The Hartree–Fock weight in coumarin, from energy moments

Coumarin, C₉H₆O₂, has the SMILES O=c1ccc2ccccc2o1, whose order numbers its heavy atoms. It is held planar, with these (y, z) in Å: O1 (0.94, 3.69), C2 (0.42, 2.60), C3 (−1.01, 2.34), C4 (−1.50, 1.08), C5 (−0.61, −0.06), C6 (−1.04, −1.40), C7 (−0.12, −2.44), C8 (1.25, −2.15), C9 (1.71, −0.83), C10 (0.77, 0.20), O11 (1.25, 1.48). Hydrogens lie on the outer bisectors, with C–H = 1.09 Å. Ĥ is the Coulomb Hamiltonian of 8 of its 12 valence π electrons (68 electrons in all are frozen) in 8 orbitals: π₃² π₄² π₅² π₆² of Hartree–Fock (RHF) in 6-31G, and the lowest 4 of the 5 virtual π combinations closest to the STO-3G space. Its rounded integrals define a finite-basis problem, not the continuum one. Energies are in mEh, with totals counted from E(RHF) = −493.835 Eh. The Fock levels are π₃ −501 (30% on O11), π₄ −438 (24% on C4), π₅ −351 (32% on C9), π₆ −328 (19% each on C3 and C5), π₇ 121 (25% on C4), π₈ 201 (29% on C10), π₉ 228 (19% on C9) and π₁₀ 340. Percentages are uncertified weights of orbitals on atoms and, below, of vectors in excitations i → a of the RHF determinant (only the largest are listed).

ψ is the lowest of 1764 ¹A′ states (in Cs), with energy E₀. Bound w = |⟨Φ|ψ⟩|², for the RHF determinant Φ, from its Lanczos coefficients a_k (diagonal) and b_k, which encode its energy moments, and a sharp floor under the second level. Bounds are rounded outwards. Widths are taken from the printed bounds; other table entries, intermediate steps and diagnostics use unrounded values.

As exceptions, (V/D)², the share of the variance and the share of the slack come from the printed numbers.

The second ¹A′ level (52% π₆ → π₇), rounded down, is β = 201. A verified Cholesky factorization of Ĥ − β plus a rank-one term proves that only ψ lies below it (this step needs the whole matrix, and is not timed below). So w is Φ's whole weight below 201. These are the heaviest excitations in ψ, each with the norm V and mean energy D of its part of ĤΦ, and the first-order weight (V/D)² (all uncertified):
excitation | coupling V | energy D | (V/D)² | weight in ψ
π₆² → π₇² | 41 | 545 | 0.0057 | 0.0051
π₄ π₆ → π₇ π₉ | 53 | 842 | 0.0040 | 0.0048
π₅ π₆ → π₇ π₈ | 48 | 674 | 0.0051 | 0.0042
π₅ π₆ → π₈ π₉ | 54 | 772 | 0.0049 | 0.0040
π₄² → π₇² | 49 | 747 | 0.0043 | 0.0038

Their V² make up 23% of the variance, b₁² = 227.02². With a₁ = 0, Cantelli's inequality gives w ≥ 201²/(201² + 227.02²) ≈ 0.439. Next, a₂ = 822.40, so the Ritz values are 411.2 ∓ √(411.2² + 227.02²) = −58.51 and 880.91. As E₀ is below the first, averaging (Ĥ − 880.91)² in Φ gives w ≤ (227.02² + 880.91²)/939.42² ≈ 0.938 (Gauss). For the other side, the pivots of the Lanczos matrix minus β start from d₁ = −201, with d₂ = 822.40 − 201 + 227.02²/201 = 877.8. Closing the chain with a* = β + b₂²/d₂ = 201 + 371.76²/877.8 = 358.4 makes β an eigenvalue, with the levels −86.2, 201 and 1066.1 (Gauss–Radau) and the lowest eigenvector (1, −0.3798, 0.3175). No spectrum with these moments has less weight below β (Chebyshev–Markov–Stieltjes), so w ≥ 1/(1 + 0.3798² + 0.3175²) ≈ 0.803.

Repeating this for 9 steps (31 ms to find a_k and b_k), the lowest levels also enclose E₀ (Lehmann, Ritz). The last column uses the uncertified w = 0.91006:
k | a_k | b_k | d_k | a* | E₀ ≥ | E₀ ≤ | w ≥ | w ≤ | width/(1 − w)
1 | 0 | 227 | −201 | −55 | −256.5 | 0 | 0.439 | 1 | 6.2
2 | 822 | 372 | 878 | 358 | −86.3 | −58.5 | 0.803 | 0.938 | 1.5
3 | 1360 | 578 | 1002 | 534 | −70.2 | −65.1 | 0.886 | 0.920 | 0.38
4 | 1559 | 758 | 1025 | 761 | −67.8 | −66.4 | 0.903 | 0.914 | 0.12
5 | 1826 | 785 | 1065 | 780 | −67.15 | −66.79 | 0.9080 | 0.9115 | 0.039
6 | 1946 | 920 | 1166 | 927 | −67.00 | −66.89 | 0.9095 | 0.9108 | 0.014
7 | 1746 | 858 | 819 | 1101 | −66.970 | −66.931 | 0.90987 | 0.91037 | 0.0056
8 | 1913 | 871 | 812 | 1135 | −66.961 | −66.947 | 0.90998 | 0.91018 | 0.0022
9 | 1981 | 853 | 845 | 1063 | −66.9573 | −66.9530 | 0.910029 | 0.910101 | 0.00080

At k = 3, 71% of the slack is in the lower bound, whose spectrum puts 0.052 at 201. The true second level has 0.00079, and the heaviest excited levels have 0.0035 at 420 (24% π₃ → π₈), 0.013 at 480 (6.5% π₆² → π₈ π₉) and 0.0068 at 597 (9.4% π₅² → π₈²), uncertified. Lowering β to 67 or −13 would leave w ≥ 0.820 or 0.551. Knowing E₀ = −66.96 would give Eckart's w ≥ 201/267.96 ≈ 0.750, and Gordon's w ≤ 1/(1 + (66.96/227.02)²) ≈ 0.920, and then [0.892, 0.913] at k = 2, [0.9069, 0.9108] at k = 3 and [0.9092, 0.9104] at k = 4.